Bounds on the lowest ²A₁ and ⁴B₂ levels of three electrons on charges 1/2, 1, 1/2, 1/2 and 1/2 (centred square, R = 3 bohr)

Three electrons move in the continuum around fixed point charges: X(2), X(3), X(4) and X(5) go round a square, at a distance R from X(1) at its centre, where R = 3. In atomic units Ĥ = h₁ + h₂ + h₃ + 1/r₁₂ + 1/r₁₃ + 1/r₂₃, with h = −∇²/2 − (1/2)/r_X(1) − 1/r_X(2) − (1/2)/r_X(3) − (1/2)/r_X(4) − (1/2)/r_X(5). Energies omit the Coulomb energy among the centres, 3·(1/4)/3 + (1/2)/3 + 2·(1/4)/4.243 + 2·(1/2)/4.243 + (1/4)/6 + (1/2)/6 ≈ 0.895. The point group is C2v, with X(1) at (0, 0, −0.50), X(2) at (0, 0, 2.50), X(3) at (0, 3.00, −0.50) and X(4) at (0, 0, −3.50) and the others placed by symmetry. In each of the sectors ²A₁ (totally symmetric) and ⁴B₂ (transforming like y), the levels are E₀ ≤ E₁ ≤ …, with each multiplet counted once. Enclose E₀.

Bounds are rounded outwards (lower ones and ρ down, upper ones up). Percentage gaps come from the printed numbers.

The states of h below −0.21 are counted by the eigenvalues above 1 of its Birman–Schwinger kernel. Expanding that in 1425 Sturmians, with a bound on the rest, shows that eigenvalue number 29 is at most 0.989, so there are only 28: 12×a₁ + 7×b₂ + 6×b₁ + 3×a₂. Gaussian orbitals |i⟩ approximate those, and 4×a₁ + 3×b₂ + b₁ + a₂ more allow for correlation. Bounds on their residuals prove h ≥ Σ eᵢ|i⟩⟨i| − 0.21(1 − P), where P projects on all 37. These are the main ones used below, with their radius about the centre of charge, their mean inverse distance from each kind of centre (which shows where they sit) and their e:

orbital | √⟨r²⟩ | ⟨1/r_X(1)⟩ | ⟨1/r_X(2)⟩ | ⟨1/r_X(3)⟩ | ⟨1/r_X(4)⟩ | e
1a₁ | 2.56 | 0.46 | 0.84 | 0.27 | 0.21 | −1.0267
2a₁ | 2.83 | 0.54 | 0.49 | 0.31 | 0.35 | −0.8209
1b₂ | 3.39 | 0.35 | 0.27 | 0.42 | 0.24 | −0.6868
3a₁ | 3.94 | 0.34 | 0.27 | 0.27 | 0.56 | −0.5728
1b₁ | 3.6 | 0.34 | 0.30 | 0.25 | 0.22 | −0.5675
4a₁ | 4.3 | 0.39 | 0.25 | 0.34 | 0.22 | −0.5249
2b₂ | 4.5 | 0.26 | 0.30 | 0.25 | 0.21 | −0.4547
1a₂ | 5.0 | 0.24 | 0.21 | 0.23 | 0.19 | −0.3934

Without repulsion a configuration has its bare energy, the sum of its e. Bazley's projection restores part of the repulsion: by Cauchy–Schwarz, 1/r₁₂ is at least the operator that is (Q r₁₂ Q)⁻¹ on a set Q of orbital pairs and 0 elsewhere. One use of it is to split Ĥ into pairs, as half the sum of hᵢ + hⱼ + 2/rᵢⱼ. Each term is then above −1.375 (³A₁) as a triplet and −1.401 (¹A₁) as a singlet. That gives (3/4)(−1.375 − 1.401) ≥ −2.082 for doublets, which have on average 3/2 pairs of each kind, and (3/2)(−1.375) ≥ −2.063 for quartets, whose three pairs are all triplets. With the three projected repulsions kept together, a state with an electron outside P is only known to lie above the other two electrons' bound plus that electron's −0.21. That is a ceiling on the bounds, at −1.665 − 0.21 = −1.875 for doublets and −1.595 − 0.21 = −1.805 for quartets. With all pairs in Q, the sectors with the lowest bounds are:

sector | lowest configuration | bare | configurations | E₀ ≥
²A₁ | (1a₁)² 2a₁ | −1.0267 − 1.0267 − 0.8209 = −2.8743 | 4560 | −1.936
²B₂ | (1a₁)² 1b₂ | −1.0267 − 1.0267 − 0.6868 = −2.7402 | 4436 | ceiling
²B₁ | (1a₁)² 1b₁ | −1.0267 − 1.0267 − 0.5675 = −2.6209 | 3996 | ceiling
²A₂ | (1a₁)² 1a₂ | −1.0267 − 1.0267 − 0.3934 = −2.4468 | 3880 | ceiling
⁴B₂ | 1a₁ 2a₁ 1b₂ | −1.0267 − 0.8209 − 0.6868 = −2.5344 | 2038 | −1.823
⁴A₁ | 1a₁ 2a₁ 3a₁ | −1.0267 − 0.8209 − 0.5728 = −2.4204 | 1992 | ceiling
⁴B₁ | 1a₁ 2a₁ 1b₁ | −1.0267 − 0.8209 − 0.5675 = −2.4151 | 1872 | ceiling
⁴A₂ | 1a₁ 1b₂ 1b₁ | −1.0267 − 0.6868 − 0.5675 = −2.2810 | 1868 | ceiling

The next bare energies in ²A₁ are 1a₁ (2a₁)² at −2.6685, (1a₁)² 3a₁ at −2.6262 and (1a₁)² 4a₁ at −2.5783. The next bare energies in ⁴B₂ are 1a₁ 2a₁ 2b₂ at −2.3023, 1a₁ 1b₂ 3a₁ at −2.2863 and 1a₁ 1b₂ 4a₁ at −2.2384. With Q limited to pairs of the lowest orbitals (71 s in all), the ceiling and the first two levels' bounds are:

orbitals | ²A₁ ceiling | E₀ ≥ | E₁ ≥ | ⁴B₂ ceiling | E₀ ≥ | E₁ ≥
2 | −1.924 | −2.401 | −2.253 | −1.924 | −2.292 | −2.287
3 | −1.888 | −2.251 | −2.203 | −1.815 | −2.060 | −2.055
4 | −1.888 | −2.203 | −2.162 | −1.813 | −2.058 | −2.007
6 | −1.883 | −2.086 | −2.054 | −1.811 | −2.056 | −1.953
9 | −1.881 | −2.053 | −1.999 | −1.810 | −1.952 | −1.913
13 | −1.881 | −1.971 | −1.956 | −1.808 | −1.911 | −1.861
28 | −1.879 | −1.944 | ceiling | −1.807 | −1.828 | ceiling
32 | −1.877 | −1.941 | ceiling | −1.806 | −1.825 | ceiling
37 | −1.875 | −1.936 | ceiling | −1.805 | −1.823 | ceiling

For a normalized ψ of K symmetrized correlated Gaussians, λ = ⟨Ĥ⟩ is an upper bound and r = (Ĥ − λ)ψ is the residual. If λ < ρ ≤ E₁, then (Ĥ − E₀)(Ĥ − ρ) ≥ 0, which gives Temple's E₀ ≥ λ − ‖r‖²/(ρ − λ). Even with half its kinetic energy, h is certified to stay above −1.71. So with T the electrons' kinetic energy and any s > 0, Ĥ + c ≥ (T + s)/2 for c = 5.13 + s/2. Dividing the product by Ĥ + c discounts the residual's short wavelengths, and gives the weighted bound E₀ ≥ λ − μ(ρ + c)/(ρ − λ) for a certified μ ≥ 2⟨r|(T + s)⁻¹|r⟩. Both norms are rounded up far enough to cover the rounding of λ.

²A₁ has ρ = −1.875, s = 1 and c = 5.63:

K | λ | ‖r‖² | μ | Temple's bound | weighted bound | seconds
2 | −1.838 | 0.417 | 0.0942 | no bound | no bound | 0.3
4 | −1.861 | 0.308 | 0.0655 | no bound | no bound | 0.6
8 | −1.883 | 0.280 | 0.0391 | −36.9 | −20.236 | 1.3
16 | −1.903 | 0.192 | 0.0226 | −8.77 | −4.934 | 3.5
32 | −1.912 | 0.175 | 0.0106 | −6.65 | −2.988 | 9.6
64 | −1.917 | 0.0993 | 0.00389 | −4.29 | −2.265 | 36
128 | −1.918 | 0.0585 | 0.00140 | −3.28 | −2.041 | 130

In the last row ρ − λ = 0.043, so the weighted bound subtracts 0.00140·3.755/0.043 ≤ 0.123.

⁴B₂ has ρ = −1.805, s = 1 and c = 5.63:

K | λ | ‖r‖² | μ | Temple's bound | weighted bound | seconds
2 | −1.753 | 0.373 | 0.0703 | no bound | no bound | 0.3
4 | −1.782 | 0.283 | 0.0375 | no bound | no bound | 0.5
8 | −1.800 | 0.237 | 0.0222 | no bound | no bound | 1.3
16 | −1.808 | 0.166 | 0.0118 | −57.2 | −16.853 | 3.2
32 | −1.812 | 0.115 | 0.00445 | −18.3 | −4.244 | 11
64 | −1.8146 | 0.0583 | 0.00149 | −7.89 | −2.4083 | 36
128 | −1.8152 | 0.0406 | 0.000445 | −5.80 | −1.9821 | 140

In the last row ρ − λ = 0.0102, so the weighted bound subtracts 0.000445·3.825/0.0102 ≤ 0.1669.

Here are the lower bounds together. In brackets is each one's gap to the best upper bound, relative to the ionization energy (the ion's ground energy, from a separate trial function, less this level's upper bound: −1.656 + 1.918 = 0.262 for ²A₁) and the mean electron repulsion (0.639 for ⁴B₂).

method | ²A₁ | ⁴B₂
bare | −2.8743 (365%) | −2.5344 (113%)
pairs | −2.082 (63%) | −2.063 (39%)
Bazley, 37 orbitals | −1.936 (6.9%) | −1.823 (1.2%)
Temple | −3.28 (520%) | −5.80 (624%)
weighted | −2.041 (47%) | −1.9821 (26%)
E₀ ∈ | [−1.936, −1.918] | [−1.823, −1.8152]

⁴B₂ − ²A₁ is in [0.095, 0.1208], and the first row whose bound on ⁴B₂ proves that order is "Bazley, 37 orbitals". Adding at most 0.896 for the centres puts ²A₁ below −1.022, at least 0.272 below separated centres with one 1s electron on a charge 1, one 1s electron on a charge 1/2 and one 1s electron on another charge 1/2 (−1/2 − 1/8 − 1/8 = −0.75), which is not the only way to break up. Adding at most 0.896 for the centres puts ⁴B₂ below −0.919, at least 0.169 below separated centres with one 1s electron on a charge 1, one 1s electron on a charge 1/2 and one 1s electron on another charge 1/2. The lowest doublet is ²A₁, as the same methods give at least −1.875 in every other sector. The lowest quartet is ⁴B₂, as the same methods give at least −1.805 in every other sector. The last trial functions have these means, which are not bounds (Σ runs over the electrons or their pairs, and equivalent centres are averaged):

state | kinetic energy | r₁₂ | Σ1/rᵢⱼ | Σ1/r_X(1) | Σ1/r_X(2) | Σ1/r_X(3) | Σ1/r_X(4)
²A₁ | 0.821 | 4.79 | 0.765 | 1.235 | 1.567 | 0.860 | 0.918
⁴B₂ | 0.931 | 5.28 | 0.639 | 1.116 | 1.457 | 0.960 | 0.820